Do 6dπ and 6hπ cross in AlH¹³⁺?

An electron in ℝ³ has H = −½Δ − 13/r_A − 1/r_B in atomic units, with A and B fixed R apart. In ξ = (r_A+r_B)/R and η = (r_B−r_A)/R, the level 6dπ has axial angular momentum m = 1, 3 nodes in ξ and one node in η, and 6hπ has m = 1, no node in ξ and 4 nodes in η (the names are those of the united atom). Are their energies E(R) ever equal?

Bounds are rounded outwards (lower ones down, upper ones up). The column "apart by at least" and the percentage come from the printed bounds.

6dπ starts from charge 14's 6d as −49/18 − 0.1123R². 5pπ and 6dπ never cross, so at large R they end at −169/50 (n = 5 on A) and −169/72 (n = 6 on A), 6dπ with parabolic numbers n₁ = 3, n₂ = 1. There it is about −169/72 − 1/R + 18/(13R²).
6hπ starts from charge 14's 6h as −49/18 − 0.01650R². 2pπ, 3dπ, 4fπ, 5gπ and 6hπ never cross, so at large R they end at −169/8 (n = 2 on A), −169/18 (n = 3 on A), −169/32 (n = 4 on A), −169/50 (n = 5 on A) and −169/72 (n = 6 on A), 6hπ with parabolic numbers n₁ = 0, n₂ = 4. There it is about −169/72 − 1/R − 36/(13R²).
These series put 6dπ lower at small R and 6hπ lower at large R.

With E = −2p²/R², 2r_Ar_B(H−E) is the sum of X = −∂(ξ²−1)∂ + 1/(ξ²−1) + p²(ξ²−1) − 14Rξ on ξ > 1 and Y = −∂(1−η²)∂ + 1/(1−η²) + p²(1−η²) − 12Rη on |η| < 1. 6dπ pairs X's fourth eigenvalue α with Y's second β, and 6hπ the lowest with the fifth. As α + β grows with p and vanishes at the level, a level is above a trial energy exactly when its α + β > 0 there. On Laguerre and Legendre series, X and Y are diagonal plus a sum of squares. Dropping the squares beyond a cut gives exact floors under α and β, and zeroing the coefficients beyond it gives ceilings.
At R = 0.3 and p = 0.3502, 6dπ has α ≤ −6.189 and β ≤ 6.185, so α + β ≤ −0.004; 6hπ has α ≥ −30.10 and β ≥ 30.11, so α + β ≥ 0.01. So 6dπ < −2(0.3502/0.3)² < 6hπ.
At R = 0.5 and p = 0.5835, 6dπ has α ≥ −6.36 and β ≥ 6.38, so α + β ≥ 0.02; 6hπ has α ≤ −30.34 and β ≤ 30.32, so α + β ≤ −0.02. So 6hπ < −2(0.5835/0.5)² < 6dπ.
Hence they cross between 0.3 and 0.5. At 0.5, cuts at N Laguerre and L Legendre terms give:
N | L | 6hπ | 6dπ | apart by at least | time
6 | 6 | [−2.76, −2.72] | [−3.92, −2.71] | overlap | 10 ms
7 | 6 | [−2.76, −2.72] | [−3.74, −2.71] | overlap | 20 ms
8 | 6 | [−2.76, −2.72] | [−3.48, −2.71] | overlap | 20 ms
10 | 6 | [−2.76, −2.72] | [−3.06, −2.71] | overlap | 10 ms
12 | 6 | [−2.758, −2.724] | [−2.753, −2.719] | overlap | 20 ms
15 | 8 | [−2.72639, −2.72637] | [−2.71950, −2.71949] | 0.00687 | 20 ms

Bisecting [0.3, 0.5], with cuts that enclose each level to 1/30 of their difference before rounding:
R | 6dπ | 6hπ | lower | N, L (each the larger of the two levels')
0.4 | [−2.72442, −2.72441] | [−2.72488, −2.72487] | 6hπ | 15, 8
0.35 | [−2.7258, −2.7257] | [−2.7243, −2.7242] | 6dπ | 17, 8
0.38 | [−2.72504, −2.72503] | [−2.72462, −2.72461] | 6dπ | 16, 8
0.39 | [−2.72474320, −2.72474318] | [−2.72474288, −2.72474287] | 6dπ | 16, 10
0.395 | [−2.72459, −2.72458] | [−2.72482, −2.72480] | 6hπ | 15, 8
0.392 | [−2.724682, −2.724680] | [−2.724770, −2.724767] | 6hπ | 16, 9
0.391 | [−2.724713, −2.724711] | [−2.724756, −2.724755] | 6hπ | 16, 9
A crossing lies in [0.39, 0.391], a range of 0.26%. The product RE falls as R grows, by the virial theorem, so the energy there is between 0.391×(−2.7248)/0.39 ≥ −2.732 and 0.39×(−2.7247)/0.391 ≤ −2.717, using long cuts for 6dπ's floor at 0.391 and its ceiling at 0.39.

There, uncertified, 6dπ has kinetic energy 2.713, ⟨ξ⟩ = 5.95 and ⟨η⟩ = −0.03 in its eigenfunctions of X and Y, and 6hπ has 2.730, 12.1 and −0.04, so the slopes differ by 0.017/0.390 ≈ 0.044. Both have m = 1, yet the non-crossing rule fails, because α is a further conserved quantity: about −6.28 for 6dπ and −30.2 for 6hπ.

Since RE falls, on a stretch [x, y] the difference 6dπ − 6hπ is at least (y × 6dπ's floor at y − x × 6hπ's ceiling at x)/y:
on [0.982, 1], (0.982×2.738 − 1×2.675)/1 ≥ 0.0137;
on [0.965, 0.982], (0.965×2.737 − 0.982×2.676)/0.982 ≥ 0.0136;
on [0.949, 0.965], (0.949×2.737 − 0.965×2.678)/0.965 ≥ 0.0136;
on [0.934, 0.949], (0.934×2.736 − 0.949×2.68)/0.949 ≥ 0.0127;
on [0.919, 0.934], (0.919×2.736 − 0.934×2.681)/0.934 ≥ 0.0110;
on [0.905, 0.919], (0.905×2.736 − 0.919×2.683)/0.919 ≥ 0.0113;
on [0.892, 0.905], (0.892×2.735 − 0.905×2.684)/0.905 ≥ 0.0117;
on [0.5, 0.5005], (0.5×2.7263 − 0.5005×2.7195)/0.5005 ≥ 0.00407.
With 108 more such stretches, not shown, that excludes a crossing from 0.5 to 1.